Local energies of the XXZ chain with second-neighbour Ising bonds

Each site n ∈ ℤ has a spin ½, with Pauli matrices Xₙ, Yₙ, Zₙ, and

H = Σₙ [XₙXₙ₊₁ + YₙYₙ₊₁ − 2 ZₙZₙ₊₁ + 1.5 ZₙZₙ₊₂].

Bound the ground-state energy per site, e, by Barta's inequality with Jastrow functions.

Bounds are rounded outwards (lower ones down, upper ones and ⟨H⟩ up), but a fraction's decimal after ≈ is rounded to the nearest. Gaps come from the printed bounds.

Turning sites 1, 3, … by π about z leaves no positive off-diagonal element. The ground state is then nonnegative, so for any ψ > 0, e is an average of the local energy Hψ/ψ per site over configurations, and at least its minimum.

For ψ = 1 the local energy is −0.5 on the repeated pattern ↑, 1.5 on ↑↓, −7/6 on ↑↑↓, −1 on ↑↑↑↓ and −2.5 on ↑↑↓↓, and a search of all patterns finds nothing lower than −2.5.

For ψ = Πₙ u^((1/2) ZₙZₙ₊₁), lowering Zₙ and raising Zₙ₊₁ multiplies ψ by u^(−Zₙ₋₁ + Zₙ₊₂) (with the values before the move).

pattern | local energy | at u = 8/5
↑ | −0.5 | −0.5000
↑↓ | 3.5 − 2u² | −1.6200
↑↑↓ | −7/6 | −1.1667
↑↑↑↓ | −1 | −1.0000
↑↑↓↓ | −1.5 − u⁻² | −1.8906

Each piece of the local energy depends on at most four consecutive spins, so a configuration is a path through overlapping words, and the lowest is a cycle. The table shows a few, including the lowest from a search of them all, the pattern ↑↑↓↓, so e ≥ −121/64 ≈ −1.8906. In units of 1/1600, the pieces that depend on a word's last spin and on none later add up to −800 on ↑↑↑↑, 800 on ↑↑↑↓, 2400 on ↑↑↓↑, −6850 on ↑↑↓↓, −8800 on ↑↓↑↑, −2592 on ↑↓↑↓, 800 on ↑↓↓↑, −800 on ↑↓↓↓, −800 on ↓↑↑↑, 800 on ↓↑↑↓, −2592 on ↓↑↓↑, −8800 on ↓↑↓↓, −6850 on ↓↓↑↑, 2400 on ↓↓↑↓, 800 on ↓↓↓↑, −800 on ↓↓↓↓. With V equal to 0 on ↑↑↑, −3825 on ↑↑↓, −5775 on ↑↓↑, 0 on ↑↓↓, 0 on ↓↑↑, −5775 on ↓↑↓, −3825 on ↓↓↑, 0 on ↓↓↓, adding V(word without its first spin) − V(word without its last) brings each to −3025 or more.

For ψ = Πₙ u^((1/2) ZₙZₙ₊₁) v^((1/2) ZₙZₙ₊₂) w^((1/2) ZₙZₙ₊₃), lowering Zₙ and raising Zₙ₊₁ multiplies ψ by u^(−Zₙ₋₁ + Zₙ₊₂) v^(−Zₙ₋₂ + Zₙ₋₁ − Zₙ₊₂ + Zₙ₊₃) w^(−Zₙ₋₃ + Zₙ₋₂ − Zₙ₊₃ + Zₙ₊₄).

pattern | local energy | at u = 6/7, v = 5/8, w = 6/7
↑ | −0.5 | −0.5000
↑↓ | 3.5 − 2u²v⁻⁴w⁴ | −1.6979
↑↑↓ | 1/6 − (4/3)v²w⁻⁴ | −0.7982
↑↑↑↓ | −w² | −0.7347
↑↑↓↓ | −1.5 − u⁻²v⁴ | −1.7077
↑↑↑↑↓↓↓↓ | −1 − 0.5u⁻² | −1.6806

With words of eight spins, the search finds no cycle below the pattern ↑↑↓↓, so e ≥ −1.7077.

A matrix-product state of bond dimension 32 gives e ≤ −1.609. Each row below optimizes one factor for every product of z components of its type and of even degree. The factors printed above were simplified, so a row of the same type can do better. A gap is the distance to −1.609 as a fraction of |e| ≈ 1.609.

products | factors | e ≥ | gap | some lowest patterns | ⟨H⟩ in ψ | time
pairs, distance ≤ 1 | 1 | −1.873 | 16% | ↑↓, ↑↑↓↓ | −1.030 | 0.01 s
pairs, distance ≤ 2 | 2 | −1.873 | 16% | ↑↓, ↑↑↓↓ | −1.246 | 0.01 s
pairs, distance ≤ 3 | 3 | −1.705 | 6.0% | ↑↓, ↑↑↓↓, ↑↑↑↑↓↓↓↓ | −1.391 | 0.02 s
pairs, distance ≤ 4 | 4 | −1.696 | 5.4% | ↑↑↓↓, ↑↑↑↑↓↓↓↓, ↑↑↓↑↓↑↓↓↑↓↑↓ | −1.446 | 0.01 s
pairs, distance ≤ 5 | 5 | −1.694 | 5.3% | ↑↑↓↓, ↑↑↓↑↓, ↑↓↑↓↓ | −1.276 | 0.04 s
pairs, distance ≤ 6 | 6 | −1.694 | 5.3% | ↑↑↓↓, ↑↑↑↑↓↓↓↓, ↑↑↓↑↓↑↓↓ | not computed | 0.1 s
degree ≤ 4, distance ≤ 5 | 15 | −1.636 | 1.7% | ↑↓, ↑↑↓↓, ↑↑↑↓↓↓ | −1.492 | 0.2 s
degree ≤ 4, distance ≤ 6 | 26 | −1.631 | 1.4% | ↑↓, ↑↑↓↓, ↑↑↑↓↓↓ | not computed | 1 s

So local energies and that state give −1.631 ≤ e ≤ −1.609. The lower bound comes from the optimized factors of the row “degree ≤ 4, distance ≤ 6”, by a separate certificate that is not printed. For comparison, locally translation-invariant density matrices on seven spins give e ≥ −1.630 (0.6 s). Altogether, with those density matrices, −1.630 ≤ e ≤ −1.609.